Entropy of the hard-core lattice gas on a two-dimensional net with coordination 5, 6 and 7

The infinite net has sites A, B and C in each cell (x,y). The bonds are A–A(0,1), A–B, A–B(0,−1), A–B(0,1), A–C, A–C(0,−1), B–B(0,1), B–C(−1,0), C–C(0,1) and their translates, where a bare letter means cell 0. Each site holds n = 0 or 1 particles. The Boltzmann weight has a factor (1 − nᵢnⱼ) for each bond. Z sums these weights on a box of N sites with free boundaries. Bound p = lim (ln Z)/N, the entropy per site.

Bounds are rounded outwards (lower ones down, upper ones up). Gaps and percentages come from the printed numbers.

Label sublattices by y mod 2, and give the states 0, 1 independent probabilities (1, 0) on A, B₀ and C₁; (1/2, 1/2) on B₁ and C₀, which breaks no exclusion. No state has an entropy above p, so p ≥ 0.2310.

Order the sites by y, then x, then letter, and write the weight as a product of one factor W per site, which depends on that site and on a few earlier ones, its shield. Summing over the last site turns its W into a number R(shield), and so on backwards, so each site multiplies Z by between min R and max R. Moving a positive factor from some sites in one W to their translates in another leaves p unchanged, and can make R more even. Each site is numbered 0, and its shield 1, 2, … is the first k of its list, but always includes those before the semicolon, with which it interacts.
A: C(0,−1), B(0,−1), A(0,−1); C(−1,0), A(1,−1), B(1,−1), C(1,−1), A(−1,0), B(−1,0), A(2,−1), B(2,−1), C(−2,0)
B: A, C(−1,0), B(0,−1), A(0,−1); C(0,−1), A(1,−1), B(1,−1), A(−1,0), B(−1,0), C(1,−1), C(−2,0), A(2,−1)
C: A, C(0,−1); B, A(1,−1), B(1,−1), C(1,−1), C(−1,0), A(2,−1), B(2,−1), A(−1,0), B(−1,0), C(2,−1)
States that break an exclusion within the shield cannot occur, and are left out.

With nothing moved, only the sites that interact with site 0 matter.
A: With the exclusion already obeyed on 1–3 and 2–3, W = (1 − n₀n₁)(1 − n₀n₂)(1 − n₀n₃), so R(000) = 2, and otherwise R = 1.
B: With the exclusion already obeyed on 1–3, 1–4 and 3–4, W = (1 − n₀n₁)(1 − n₀n₂)(1 − n₀n₃)(1 − n₀n₄), so R(0000) = 2, and otherwise R = 1.
C: With the exclusion already obeyed on 1–2, W = (1 − n₀n₁)(1 − n₀n₂), so R(00) = 2, R(01) = R(10) = 1.
Hence 1 × 1 × 1 ≤ e^(3p) ≤ 2 × 2 × 2, and 0.000 ≤ p ≤ 0.694.

At k = 2, move factors from 3 of A to 0 of A; 1 of B to 0 of A; 4 of B to 0 of A; 3 of B to 0 of B; 2 of B to 0 of C; 1 of C to 0 of A and 2 of C to 0 of C.
A: With the exclusion already obeyed on 1–3 and 2–3, W = (1 − n₀n₁)(1 − n₀n₂)(1 − n₀n₃) · (3/4)^(3n₀ − n₃) · (2/3)^n₀, so R(000) = 1 + 9/32 = 41/32, R(001) = 4/3, R(010) = R(100) = R(110) = 1.
B: With the exclusion already obeyed on 1–3, 1–4 and 3–4, W = (1 − n₀n₁)(1 − n₀n₂)(1 − n₀n₃)(1 − n₀n₄) · (4/3)^(−n₀ + n₁ + n₂ + n₃ + n₄), so R(0000) = 1 + 3/4 = 7/4, R(0101) = R(0110) = R(1100) = 16/9, and otherwise R = 4/3.
C: With the exclusion already obeyed on 1–2, W = (1 − n₀n₁)(1 − n₀n₂) · (3/4)^n₀ · (3/2)^(−n₀ + n₁ + n₂), and R = 1 + 1/2 = 3/2 always.
Hence 1 × 4/3 × 3/2 ≤ e^(3p) ≤ 4/3 × 16/9 × 3/2, and 0.231 ≤ p ≤ 0.423.

Next, arbitrary moved factors are optimized for each side separately, the lower one by a local search. The upper bound is then the Markov entropy decomposition, which replaces the entropy per site by that of a site given its shield. Gaps are relative to Δ ≈ 0.339, the midpoint of the best bounds.
k | shield states | p ≥ | p ≤ | gap/Δ | time
2 | 16 | 0.322 | 0.367 | 13% | 0.07 s
3 | 18 | 0.322 | 0.358 | 11% | 0.09 s
4 | 28 | 0.322 | 0.358 | 11% | 0.08 s
5 | 45 | 0.3335 | 0.3417 | 2.4% | 0.06 s
6 | 71 | 0.3374 | 0.3415 | 1.2% | 0.1 s
8 | 179 | 0.3382 | 0.3398 | 0.47% | 0.1 s
10 | 484 | 0.33880 | 0.33918 | 0.11% | 0.4 s
12 | 1,233 | 0.338905 | 0.338987 | 0.024% | 2 s

Adding A(1,−1) for A, C(0,−1) for B and B(1,−1) for C at k = 5 divides the gap by 4.4, while adding C(−1,0) for A and A(1,−1) for C at k = 4 doesn't change it to the digits shown. The Bethe approximation, 0.3544, lies 4.5% of Δ above the best upper bound. At k = 10, the upper bound is 0.694 with nothing moved, 0.3665 with one-site factors, 0.34038 with pairs, 0.33919 with triples and 0.33918 with four-site factors, as with all factors.

The local distribution that attains the k = 12 upper bound has, uncertified, ⟨nᵢ⟩ = 0.169, against 0.167 in the product state. With an added weight w^(nᵢ) for each site, w = 50/51 gives p ≤ 0.335645 and w = 51/50 gives p ≤ 0.342348. As p is convex in ln w, with slope ⟨nᵢ⟩, chords to p ≥ 0.338905 prove 0.1646 ≤ ⟨nᵢ⟩ ≤ 0.1739, averaged over sites.